A Peierls distortion of the spinless t–V model on the chain at n = 1/2

Spinless fermions move on an infinite one-dimensional lattice with sites A and B in each cell. Each cell's bonds, with the far end's cell offset in brackets, are A–B, B–A(1). Each site has two bonds.

  H = Σ_bonds [−t T_ij + V q_i q_j],

with T_ij = c†_i c_j + h.c. and q_i = n_i − ½. Here t = 1 and V = 6. There are n = 1/2 fermions per site, or 1 per cell, and e is the ground-state energy per site. A static distortion multiplies t by 1 + u on A–B, and by 1 − u on B–A(1), at an elastic cost Ku² per site, with |u| ≤ 1. For which K does the minimum of Φ = e(u) + Ku² provably lie at u ≠ 0, and where?

Bounds on e, Φ and |u| are rounded outwards (lower ones down, upper ones up), and the limits on K down. Gaps come from the printed numbers.

Lower bounds come from Anderson's argument. In a symmetry-averaged state equivalent terms have equal means, so one cell of H has the same mean as any cluster operator h with the same total coefficient for each type of term. That mean is at least the lowest level of h over all particle numbers. All sites are equivalent. At u ≠ 0 only the symmetries that keep the distortion count, so some types split. The coefficients are optimized on the sites A0 B0 A1 B1 A2 B2, and then on A0 B0 A1 B1 A2 B2 A3 B3 A4 B4 A5 B5 A6, in 2 s a point. Sites are named by position, so B1 is site B of cell 1. Upper bounds are from matrix-product states of bond dimension up to 56. The gap between the two is given relative to the energy 1.6620 that the undistorted trial state gains over uncorrelated sites, filled at random. These have energy 0.

At u = 0, with sites numbered from 1 as listed, the coefficients on six sites round to
  h = −0.42(T_12 + T_56)/2 − 0.96(T_23 + T_45)/2 − 0.62 T_34 + 1.3(q_1 q_2 + q_5 q_6)/2 + 6.3(q_2 q_3 + q_4 q_5)/2 + 4.4 q_3 q_4.
With 0, 1, 2, … fermions the lowest levels are about 3.00, −1.48, −3.16, −3.397, −3.16, −1.48, 3.00. The proved minimum gives e ≥ −3.3970/2 = −1.6985.

At u = 0.5, the coefficients on six sites round to
  h = −0.51(T_12 + T_56)/2 − 0.99 T_34 − 0.5(T_23 + T_45)/2 + 0.46(q_1 q_2 + q_5 q_6)/2 + 5.54 q_3 q_4 + 6(q_2 q_3 + q_4 q_5)/2.
The levels are about 3.00, −2.28, −3.31, −3.533, −3.31, −2.28, 3.00. The proved minimum gives e ≥ −3.5330/2 = −1.7665.

The table's other lower bounds, including all those on 13 sites, come from separate certificates that are not shown. Unless stated otherwise, what follows uses the better lower bound in each row.
u | lower bound, 6 sites | lower bound, 13 sites | upper bound | gap
0 | −1.6985 | −1.6636 | −1.6620 | 0.096%
0.1 | −1.7014 | −1.6662 | – | –
0.2 | −1.7100 | −1.6738 | −1.6709 | 0.17%
0.3 | −1.7240 | −1.6866 | −1.6822 | 0.26%
0.4 | −1.7430 | −1.7046 | −1.6983 | 0.38%
0.5 | −1.7665 | −1.7276 | −1.7195 | 0.49%
0.6 | −1.7940 | −1.7551 | −1.7474 | 0.46%
0.8 | −1.8590 | −1.8216 | −1.8165 | 0.31%
1 | −1.9343 | −1.8997 | – | –

The lattice distorts if some trial state has Φ below the lower bound at u = 0:
  u = 0.2: (−1.6636 + 1.6709)/0.2² proves it for K < 0.182
  u = 0.3: (−1.6636 + 1.6822)/0.3² proves it for K < 0.206
  u = 0.4: (−1.6636 + 1.6983)/0.4² proves it for K < 0.216
  u = 0.5: (−1.6636 + 1.7195)/0.5² proves it for K < 0.223
  u = 0.6: (−1.6636 + 1.7474)/0.6² proves it for K < 0.232
  u = 0.8: (−1.6636 + 1.8165)/0.8² proves it for K < 0.238
So u ≠ 0 for every K < 0.238. The bound from six sites would reach K < 0.184. If the trial energy at u = 0 were exact, the limit would be 0.241.

A symmetry reverses u, and e is concave in u since H is linear in it. So between grid points e lies above the chords of the lower bounds. At K = 0.19 the best trial state has Φ ≤ −1.8165 + 0.19 × 0.8² ≤ −1.6949.
range of u | slope of the chord | Φ is at least | verdict
0 to 0.1 | −0.026 | −1.6645 | excluded
0.1 to 0.2 | −0.076 | −1.6662 | excluded
0.2 to 0.3 | −0.128 | −1.6695 | excluded
0.3 to 0.4 | −0.18 | −1.6742 | excluded
0.4 to 0.5 | −0.23 | −1.6801 | excluded
0.5 to 0.6 | −0.275 | −1.6867 | excluded
0.6 to 0.8 | −0.3325 | −1.7000 | possible
0.8 to 1 | −0.3905 | −1.7097 | possible
Solving for the crossings, and rounding outwards, leaves 0.69 ≤ |u| ≤ 1.

At K = 0.13, u = 0.8 gives Φ ≤ −1.7333, which leaves 0.76 ≤ |u| ≤ 1. At K = 0.4, u = 0 gives Φ ≤ −1.6620, which leaves |u| ≤ 0.12. At K = 1, u = 0 gives Φ ≤ −1.6620, which leaves |u| ≤ 0.06.